Is there a complete gap above band 6 of a rectangular lattice with plane group pg?

An atom in the infinite continuum has H = −∇² + V with

V = −1.5 cos x − 1.5 sin x sin y − 1.5 cos x sin 2y.

The coordinates are the phases bᵢ·r of the cell's reciprocal basis, so ∇² = ∂x² + 0.75∂y², with energies in units of ħ²b₁²/2m. Reciprocal vectors G = (h, j) have integer entries, and |G|² = h² + 0.75j². Bound Δ = min E₇(k) − max E₆(k), over the whole Brillouin zone of the primitive cell.

Bounds are rounded outwards (lower ones down, upper ones up), and squared distances are rounded up. Percentages and bounds on Δ come from the printed numbers, unless marked “before rounding” or “by slope”.

Term by term V ≥ −(1.5×1 + 1.5×1 + 1.5×1) = −4.5, and subdividing the cell proves V ≥ v = −3.2. Treated as separate oscillators (uncertified), the wells give Δ ≈ 1.5.

well at (in units of π) | per primitive cell | V | curvatures κ | quanta √(2κ) | lowest level
(0.11, 0.27) | 2 | −3.19 | 2.71, 4.95 | 2.33, 3.15 | −0.45

Symmetry and time reversal leave 1/4 of the zone, a quadrilateral with corners Γ = (0, 0), Y = (0, 1/2), X = (1/2, 0) and S = (1/2, 1/2), where |k|² ≤ 7/16. Plane waves up to a cutoff give upper bounds. On the rest H(k) ≥ d(G) = (|G| − |k|max)² − 3.2. If every d exceeds 2.2, subtracting Σ V|G⟩⟨G|V/(d − 2.2) over them (Schur) gives a lower matrix, whose levels below 2.2 are lower bounds at every k. Where a coarse search puts the edges, the two matrices give:

G² up to | waves | least d | E₆ at (1/2, 3/10) | E₇ at Y
3 | 11 | (√4 − 0.661)² − 3.2 ≈ −1.4 | ≤ 1.932, no lower bound | ≤ 1.917, no lower bound
6.75 | 23 | (√7 − 0.661)² − 3.2 ≈ 0.7 | ≤ 1.503, no lower bound | ≤ 1.664, no lower bound
13 | 51 | (√15.75 − 0.661)² − 3.2 ≈ 7.7 | [1.4104, 1.4197] | [1.6051, 1.6112]
27 | 95 | (√27.75 − 0.661)² − 3.2 ≈ 18.0 | [1.414976, 1.415041] | [1.609151, 1.609181]
49 | 179 | (√49.75 − 0.661)² − 3.2 ≈ 37.7 | [1.414994, 1.414995] | [1.609169, 1.609170]

With 179 waves, the symmetry points and corners show that Δ ≤ 1.61 − 1.232 = 0.378:

k | levels for V = 0 | lower bands, roughly | E₆ | E₇
Γ | 0, 3/4 (×2), 1 (×2), 7/4 (×4) | −1.07, −0.76, 0.11, 0.85, 1.00 | [1.232, 1.233] | [1.717, 1.718]
Y | 3/16 (×2), 19/16 (×4), 27/16 (×2) | −0.95, −0.95, 0.46, 0.46, 1.22 | [1.220, 1.221] | [1.609, 1.610]
X | 1/4 (×2), 1 (×4), 9/4 (×2) | −1.06, −0.76, 0.10, 0.85, 0.86 | [1.128, 1.129] | [2.069, 2.070]
S | 7/16 (×4), 31/16 (×4) | −0.94, −0.94, 0.40, 0.40, 1.23 | [1.226, 1.227] | [1.732, 1.733]

In between, use that H(k) − |k|² is affine in k. Cut the domain into six cells and freeze the six lowest states of each centre. Their top Ritz value is at least E₆ and convex in k, so the corners prove E₆ ≤ 1.517, as the worst cell keeps the better bound that the same test gave on a larger cell, from which it was cut:

corners | top Ritz value there | bound kept from a larger cell
Γ, Y, (1/4, 1/4) | 1.385, 1.383, 1.416 | –
Γ, X, (1/4, 1/4) | 1.390, 1.239, 1.394 | –
(1/4, 1/4), Y, (1/4, 1/2) | 1.485, 1.303, 1.278 | –
(1/4, 1/4), (1/4, 1/2), S | 1.566, 1.245, 1.311 | 1.517 on (1/4, 1/4), Y, S
(1/4, 1/4), X, (1/2, 1/4) | 1.451, 1.159, 1.379 | –
(1/4, 1/4), (1/2, 1/4), S | 1.456, 1.462, 1.481 | –

For E₇, cut the domain afresh, and in each cell add to the lower matrix a large multiple of the projector on the centre's six lowest states. That has rank six, so the least eigenvalue μ is still at most E₇. For any point c, μ − |k − c|² is concave in k, so its least value at the corners bounds the whole cell. With rounded entries this gives E₇ ≥ 1.449:

corners | μ there | c | squared distance to c | least difference
Γ, Y, (1/4, 1/4) | 1.576, 1.458, 1.590 | (0, 0.41) | 0.127, 0.007, 0.082 | 1.449
Γ, X, (1/4, 1/4) | 1.516, 1.933, 1.611 | (0.02, 0.02) | 0.001, 0.231, 0.093 | 1.515
(1/4, 1/4), Y, (1/4, 1/2) | 1.500, 1.515, 1.631 | (0.14, 0.36) | 0.022, 0.035, 0.027 | 1.478
(1/4, 1/4), (1/4, 1/2), S | 1.481, 1.656, 1.650 | (1/4, 1/4) | 0, 0.047, 0.110 | 1.481
(1/4, 1/4), X, (1/2, 1/4) | 1.576, 2.053, 1.689 | (1/4, 1/4) | 0, 0.110, 0.063 | 1.576
(1/4, 1/4), (1/2, 1/4), S | 1.612, 1.607, 1.491 | S | 0.110, 0.047, 0 | 1.491

Conversely, E₆ ≥ 1.432920 at about (0.500, 0.336) and E₇ ≤ 1.575230 at about (0.500, 0.348), both found by the bisection below, so Δ ≤ 0.142310. The slack is the distance to that, as a share of its size. Now bisect the worst cell repeatedly, each half keeping its parent's bound if that is better. Here the corner values and distances aren't rounded. For comparison, the last column uses only that √(E + 3.2) has slope at most 1 in k, with at least as many cells.

cells | max E₆ ≤ | min E₇ ≥ | Δ ≥ | slack | time | Δ ≥, by slope
2 + 2 | 1.799 | 1.181 | −0.618 | 534% | 78 ms | −2.843
6 + 6 | 1.517 | 1.451 | −0.066 | 146% | 0.3 s | −1.677
24 + 24 | 1.440 | 1.558 | 0.118 | 17% | 1.5 s | −0.714
100 + 100 | 1.432939 | 1.575151 | 0.142212 | 0.069% | 8.6 s | −0.159
100 + 400 | 1.432939 | 1.575229 | 0.142290 | 0.014% | 27 s | 0.044

So 0.142290 ≤ Δ ≤ 0.142310, and the gap is complete. Before rounding, the cutoff's uncertainty in the two levels behind the upper bound makes up under 1% of this interval. Discarding the cells whose bounds rule them out puts the maximum within 0.033 of (0.5, 0.336) and the minimum within 0.001 of (0.5, 0.348), up to symmetry. The symmetry points and corners alone overestimate Δ by at least 1.609 − 1.233 − 0.1424 = 0.2336. The oscillator estimate is about 11 times the gap.

The same proof at other depths gives:

V scaled by | max E₆ | min E₇ | Δ
0.25 | [1.893, 1.895] | [1.463, 1.464] | [−0.432, −0.429]
0.5 | [1.779, 1.781] | [1.557, 1.558] | [−0.224, −0.221]
0.75 | [1.623, 1.624] | [1.606, 1.607] | [−0.018, −0.016]
1 | [1.432920, 1.432939] | [1.575229, 1.575230] | [0.142290, 0.142310]

The gap opens between 0.75 and 1 times this depth.